Building a superpotential for a potential that changes its power in four dimensions, one function at a time

In the continuum in four dimensions, H = −∇² + V(r) (ħ = 1, mass ½), with V(r) = 0.5r√(1 + r). Bound the lowest level E with ℓ = 0 and with ℓ = 2 by factorizing H. Errors are relative to the kinetic energy.

Bounds are rounded outwards (lower ones down, upper ones up). Errors come from the printed numbers, unless stated otherwise.

For ℓ = 0 and any φ(r), let A = d/dr − 3/(2r) + φ. On reduced radial functions H = A†A + L, where L = V + φ′ + 3φ/r − φ², so E ≥ inf L (Barta), as A†A ≥ 0. If the solution of Au = 0 has a finite norm and energy, it gives the upper bound ⟨L⟩. Maximizing inf L is a convex problem. Of 32 candidate terms, each step adds the one that does best and can be rounded and proved in interval arithmetic, with near ties going to the shorter formula. A few of the others, picked by rank, are compared with it, using unrounded and uncertified optima. The tables give each step's bounds, L at a few radii, and the time to round and prove the lower bound. Errors are measured from the middle of the node count's interval.

1. Alone, r/(25 + r²) leaves an error of 10%. Using r e^(−0.04r²) instead would make it 1.1 times as large, and using r e^(−0.2r) instead would make it 1.2 times as large. With φ = 15.9r/(25 + r²), L = 0.5r√(1 + r) + 63.6/(25 + r²) − 284.61r²/(25 + r²)² ≥ 2.54, tightest at r ≈ 0 and 2.4. Here u = r^(3/2) (25 + r²)^(−7.95).
2. Adding r e^(−4r²) removes 46% of the error. That gain would be 97% as large with e^(−2r), 91% with r e^(−2r) and 73% with r/√(0.25 + r²). With φ = 14.9r/(25 + r²) + 0.1r e^(−4r²), L = 0.5r√(1 + r) + 59.6/(25 + r²) − 251.81r²/(25 + r²)² + 0.4e^(−4r²) − 0.8r²e^(−4r²) − 2.98r²e^(−4r²)/(25 + r²) − 0.01r²e^(−8r²) ≥ 2.589, tightest at r ≈ 2.0. Here u = r^(3/2) (25 + r²)^(−7.45) exp(0.0125e^(−4r²)).
3. Adding r e^(−0.04r²) removes 59% of the error. That gain would be 65% as large with r/√(25 + r²), under 1% with e^(−r) and under 1% with a constant. With φ = 42.88r/(25 + r²) + 0.07r e^(−4r²) − 1.1123r e^(−0.04r²), φ′ = −42.88(5 + r)(r − 5)/(25 + r²)² + 0.07(1 − 8r²)e^(−4r²) + 0.044492(2r² − 25)e^(−0.04r²) and L ≥ 2.623, tightest at r ≈ 0.66, 2.0 and 6.5.

A validated node count gives 2.646989 < E < 2.646990, with a kinetic energy near 1.06.
step | lower | error | upper | error | L(0.4) | L(1.1) | L(1.8) | L(2.5) | L(4) | time
1 | 2.54 | 10% | 2.6520 | 0.47% | 2.69 | 2.72 | 2.60 | 2.55 | 3.31 | 10 ms
2 | 2.589 | 5.5% | 2.661 | 1.3% | 2.675 | 2.622 | 2.593 | 2.634 | 3.529 | 30 ms
3 | 2.623 | 2.3% | 2.64755 | 0.053% | 2.661 | 2.648 | 2.627 | 2.647 | 2.868 | 60 ms

Refitting without one term multiplies the final unrounded error by 3.2 (r/(25 + r²)), 3.8 (r e^(−4r²)) and 2.4 (r e^(−0.04r²)). At step 3 the dual optimum (uncertified), the lowest-energy distribution that these terms can't rule out, puts probabilities 0.137, 0.858 and 0.005 at r ≈ 0.659, 2.00 and 6.49. Its ⟨r⟩ ≈ 1.84 and ⟨V⟩ ≈ 1.59 compare with the true 1.82 and 1.59.

For ℓ = 2, L = V + φ′ + 7φ/r − φ².

1. Alone, r e^(−0.1r) leaves an error of 3.7%. Using r/√(25 + r²) instead would make it 1.3 times as large, and using r/(25 + r²) instead would make it 2.4 times as large. With φ = 0.63r e^(−0.1r), L = 0.5r√(1 + r) + 5.04e^(−0.1r) − 0.063r e^(−0.1r) − 0.3969r²e^(−0.2r) ≥ 4.627, tightest at r ≈ 2.8.
2. Adding r/(25 + r²) removes 93% of the error. That gain would be 94% as large with r e^(−0.04r²). With φ = 1.08r e^(−0.1r) − 10.873r/(25 + r²), L = 0.5r√(1 + r) + 8.64e^(−0.1r) − 0.108r e^(−0.1r) − 1.1664r²e^(−0.2r) − 86.984/(25 + r²) + 23.48568r²e^(−0.1r)/(25 + r²) − 96.476129r²/(25 + r²)² ≥ 4.6922, tightest at r ≈ 2.3 and 4.0.
3. Adding r/√(100 + r²) removes 47% of the error. That gain would be 91% as large with r e^(−0.2r). With φ = 0.7r e^(−0.1r) − 6.2r/(25 + r²) + 1.496r/√(100 + r²), φ′ = 0.07(10 − r)e^(−0.1r) + 6.2(5 + r)(r − 5)/(25 + r²)² + 149.6/(100 + r²)^(3/2) and L ≥ 4.6945, tightest at r ≈ 1.9 and 3.5.

A validated node count gives 4.6970998 < E < 4.6970999, with a kinetic energy near 1.91.
step | lower | error | upper | error | L(1) | L(2) | L(2.8) | L(3.6) | L(5) | time
1 | 4.627 | 3.7% | u ∉ L² | – | 4.886 | 4.691 | 4.628 | 4.715 | 5.339 | 10 ms
2 | 4.6922 | 0.26% | u ∉ L² | – | 4.801 | 4.6955 | 4.6945 | 4.6942 | 4.7272 | 30 ms
3 | 4.6945 | 0.14% | 4.697135 | 0.0018% | 4.7152 | 4.6947 | 4.6962 | 4.6946 | 4.7666 | 40 ms

At step 3 the dual optimum (uncertified), the lowest-energy distribution that these terms can't rule out, puts probabilities 0.486 and 0.514 at r ≈ 2.05 and 3.51. Its ⟨r⟩ ≈ 2.80 and ⟨V⟩ ≈ 2.79 compare with the true 2.80 and 2.79.

These factorizations alone put the excitation energy between 2.046 and 2.075.